Nine quantum particles joined as a tree with five leaves: bounds from springs

Nine distinguishable particles of mass 1 move in the one-dimensional continuum at zero total momentum. They are bonded along 12, 13, 15, 26, 29, 34, 67, 68, and H = Σpᵢ²/2mᵢ + Σ_bonds v(r), with ħ = 1. Bound the ground-state energy E for v = ln r and v = r³.

Bounds are rounded outwards (lower ones down, upper ones up), and the constants in their formulas in the safe direction. Percentages come from the printed numbers.

If the kinetic energy is at least Σap², with each p conjugate to its bond, then E is at least the sum of the lowest levels e(a) of ap² + v. The naive split divides each particle's 1/2m equally among its bonds. Any springs kr²/2 on the bonds give a split that wastes nothing: if their ground state has ⟨r²⟩ = (1/2)D on a bond, then a = kD²/2 and p = Σₗ⟨rₗ·r⟩pₗ/⟨r²⟩ (optimized Hall–Post). In the tables D, a and e are rounded down in turn, and sums count each bond of a row. For k = 1 the normal modes' z = ω² solve (z − 1)(z⁷ − 15z⁶ + 87z⁵ − 247z⁴ + 359z³ − 257z² + 83z − 9) = 0, and are 0.212, 0.555, 0.722, 1, 2.08, 2.73, 3.85, 4.85, so Σω = ΣD ≈ 10.31.
bonds | naive a | D | a
12 | 1/6 + 1/6 = 1/3 | 1.199288 | 0.719145
13 | 1/6 + 1/4 = 5/12 | 1.254849 | 0.787323
15 | 1/6 + 1/2 = 2/3 | 1.323736 | 0.876138
26 | 1/6 + 1/6 = 1/3 | 1.206358 | 0.727649
29 | 1/6 + 1/2 = 2/3 | 1.322256 | 0.874180
34 | 1/4 + 1/2 = 3/4 | 1.355079 | 0.918119
67, 68 | 1/6 + 1/2 = 2/3 | 1.326286 | 0.879517

For v = ln r, scaling gives e(a) ≥ −0.529838 + (ln a)/2. The best springs obey k ∝ 1/D, solved by iteration (0.08 s) and rounded.
bond | naive e | e at k = 1 | tuned k | D | a | e
12 | −1.0792 | −0.6947 | 1 | 1.21018 | 0.73226 | −0.6857
13 | −0.9676 | −0.6494 | 0.92 | 1.31209 | 0.79192 | −0.6465
15 | −0.7326 | −0.5960 | 0.84 | 1.43778 | 0.86822 | −0.6005
26 | −1.0792 | −0.6889 | 0.99 | 1.22338 | 0.74084 | −0.6799
29 | −0.7326 | −0.5971 | 0.85 | 1.42666 | 0.86502 | −0.6024
34 | −0.6737 | −0.5726 | 0.8 | 1.50932 | 0.91121 | −0.5764
67 (×2) | −0.7326 | −0.5941 | 0.84 | 1.44245 | 0.87387 | −0.5973
Summing over bonds gives E ≥ −6.7301 (naive), −4.9869 (k = 1) and −4.9860 (tuned k). Parabolas α + 2.73 kr²/2 that touch v lie above it, so envelope theory gives Σα + (1/2)Σω ≤ −7.5161 + 4.8399 × √2.73, and E ≤ 0.4808. A Gaussian with variances sD has ⟨H⟩ ≤ 1.2100/s + 4 ln s − 3.8180, so E ≤ −4.6006 at s = 0.302. Write it as exp(−ρ²/4s). Any function of this hyperradius ρ sees at most −0.60500∇² + 8 ln ρ − 11.615 in 8 dimensions, the operator that reproduces those terms, so E ≤ −4.6800. On a tree, a product of two-body ground states has no cross terms, so E ≤ 8 e(1) ≤ −4.2386, as e(1) ≤ −0.529837.
Thus −4.9860 ≤ E ≤ −4.6800. Relative to ⟨T⟩ = 4, the three splits fall short by 51%, 7.7% and 7.7%, and the envelope misses by 129%. Tuning the springs closes under 1% of the gap left at k = 1.

For v = r³, scaling gives e(a) ≥ 1.02294 a^(3/5). The best springs obey k ∝ √D, solved by iteration (0.09 s) and rounded.
bond | naive e | e at k = 1 | tuned k | D | a | e
12 | 0.5291 | 0.83934 | 0.95 | 1.227736 | 0.715984 | 0.83712
13 | 0.6049 | 0.88622 | 0.97 | 1.273330 | 0.786364 | 0.88557
15 | 0.8020 | 0.94491 | 0.99 | 1.331775 | 0.877944 | 0.94608
26 | 0.5291 | 0.84528 | 0.95 | 1.234691 | 0.724119 | 0.84282
29 | 0.8020 | 0.94364 | 0.99 | 1.330718 | 0.876551 | 0.94518
34 | 0.8607 | 0.97182 | 1 | 1.356158 | 0.919582 | 0.97275
67 (×2) | 0.8020 | 0.94710 | 0.99 | 1.333990 | 0.880867 | 0.94797
Summing over bonds gives E ≥ 5.7318 (naive), 7.32541 (k = 1) and 7.32546 (tuned k). Parabolas α + 2.06 kr²/2 that touch v lie below it, so envelope theory gives Σα + (1/2)Σω ≥ −1.2156 + 5.1038 × √2.06, and E ≥ 6.1097. A Gaussian with variances sD has ⟨H⟩ ≤ 1.2760/s + 18.993 s^(3/2), so E ≤ 7.3661 at s = 0.289. Functions of its hyperradius see at most −0.63800∇² + 0.76974 ρ³ in 8 dimensions, so E ≤ 7.3538. On a tree, a product of two-body ground states has no cross terms, so E ≤ 8 e(1) ≤ 8.1836, as e(1) ≤ 1.02295.
Thus 7.32546 ≤ E ≤ 7.3538. Relative to the best upper bound, the three splits fall short by 22%, 0.39% and 0.39%, and the envelope misses by 17%. Tuning the springs closes under 1% of the gap left at k = 1.